Two electrons in a double well, in one dimension

Two electrons (ħ = m = 1) move in the continuum on the whole line, in the potential v(x) = −2.5 exp(−(x + 1.25)²) − 3 exp(−(x − 1.25)²). They have the softened Coulomb repulsion w(r) = 1/√(r² + 0.0625). E is the lowest singlet, and E′ the lowest triplet.

Bounds, including those on v, orbital energies and Onsager's cost, are rounded outwards (lower ones down, upper ones up). Gaps come from the printed numbers.

Cutting the line at ±6 with Neumann conditions can only lower E, and v ≥ −0.001 outside. With one or two electrons out there, their repulsion dropped and the rest bounded as below, the energy is at least −2.035 − 0.001 = −2.036 or −2 × 0.001 = −0.002. So a lower bound for |x| < 6 holds on the whole line, up to −2.036.

Inside the cuts, orbitals 1 to 3 have energies of at least −2.035, −1.589, −0.507. Dropping w gives E ≥ −2 × 2.035 = −4.070.

Onsager: w is positive definite, so the two electrons with countercharges 0.5 and 0.6 at −1.25 and 1.25 have energy ≥ 0, self-terms included. In place of their repulsion, v gains 0.5w(|x + 1.25|) + 0.6w(|x − 1.25|), at a cost of ½(2 + 0.5² + 0.6²)w(0) + 0.3w(2.5) ≤ 5.340. The new levels inside the cuts give E ≥ −2 × 0.554 − 5.340 = −6.448, worse than dropping w.

A preliminary trial state gives E ≤ −3.19. Bazley's inequality w ≥ P[P(w + c)⁻¹P]⁻¹P − c holds for any projection P and shift c > 0. If P keeps the orbital products with energy under the cutoff −3.19 + c, all others stay at or above −3.19, and a finite matrix gives the bound. For the orbitals (1,1) alone, ⟨w⟩ ≈ 1.760 would become 1/0.5639 − 0.5 ≈ 1.273 at c = 0.5. The cutoff −2.69 keeps (1,1), (1,2) and (2,2), where 1/(w + 0.5) ≈ [[0.564, −0.169, −0.092], [−0.169, 0.881, 0.186], [−0.092, 0.186, 0.618]]. From unrounded entries and orbital energies, H becomes [[−2.668, 0.326, 0.185], [0.326, −2.855, −0.334], [0.185, −0.334, −1.932]], which gives −3.213. The best trial state's main configurations in the first eight orbitals have these uncertified weights.
orbitals | energy | in that matrix's lowest state | in the best trial state
(1,2) | −2.035 − 1.589 = −3.624 | 0.6039 | 0.6094
(1,1) | −2 × 2.035 = −4.070 | 0.3155 | 0.2806
(2,2) | −2 × 1.589 = −3.178 | 0.0806 | 0.0840
(1,3) | −2.035 − 0.507 = −2.542 | left out | 0.0219
(2,3) | −1.589 − 0.507 = −2.096 | left out | 0.0029
(3,3) | −2 × 0.507 = −1.014 | left out | 0.0007
all others | – | under 0.0005 | 0.0005

Rayleigh–Ritz with walls at ±6 gives upper bounds, and gaps are relative to w's effect, 0.870.
c | cutoff | Neumann states | lower | upper | gap | time
0.5 | −2.69 | 3 | −3.213 | −3.138 | 8.6% | 20 ms
1.5 | −1.69 | 8 | −3.2028 | −3.1954 | 0.85% | 20 ms
3 | −0.19 | 20 | −3.2009 | −3.1985 | 0.28% | 20 ms
10 | 6.81 | 109 | −3.19993 | −3.19957 | 0.041% | 30 ms
30 | 26.81 | 351 | −3.199803 | −3.199769 | 0.0039% | 0.11 s
Neumann cuts at ±2 give −3.813 inside but only −4.033 outside, and walls there give −2.335. Neumann cuts at ±4 give −3.202 inside and −2.037 outside, and walls there give −3.198. Altogether −3.199803 ≤ E ≤ −3.199769.

The same method encloses the other state.
state | bound without w (inside the cuts) | main orbitals and weight | lower | upper | minus E
lowest triplet | −3.624 | (1,2), 99% | −3.172327 | −3.172313 | [0.027442, 0.027490]

Other repulsions give:
w | E | E′ − E
0.1/√(r² + 0.0625) | [−3.90210, −3.90208] | [0.32577, 0.32580]
0.25/√(r² + 0.0625) | [−3.69542, −3.69536] | [0.18897, 0.18904]
0.5/√(r² + 0.0625) | [−3.47451, −3.47444] | [0.08207, 0.08216]
1.5/√(r² + 0.0625) | [−2.97344, −2.97341] | [0.01239, 0.01244]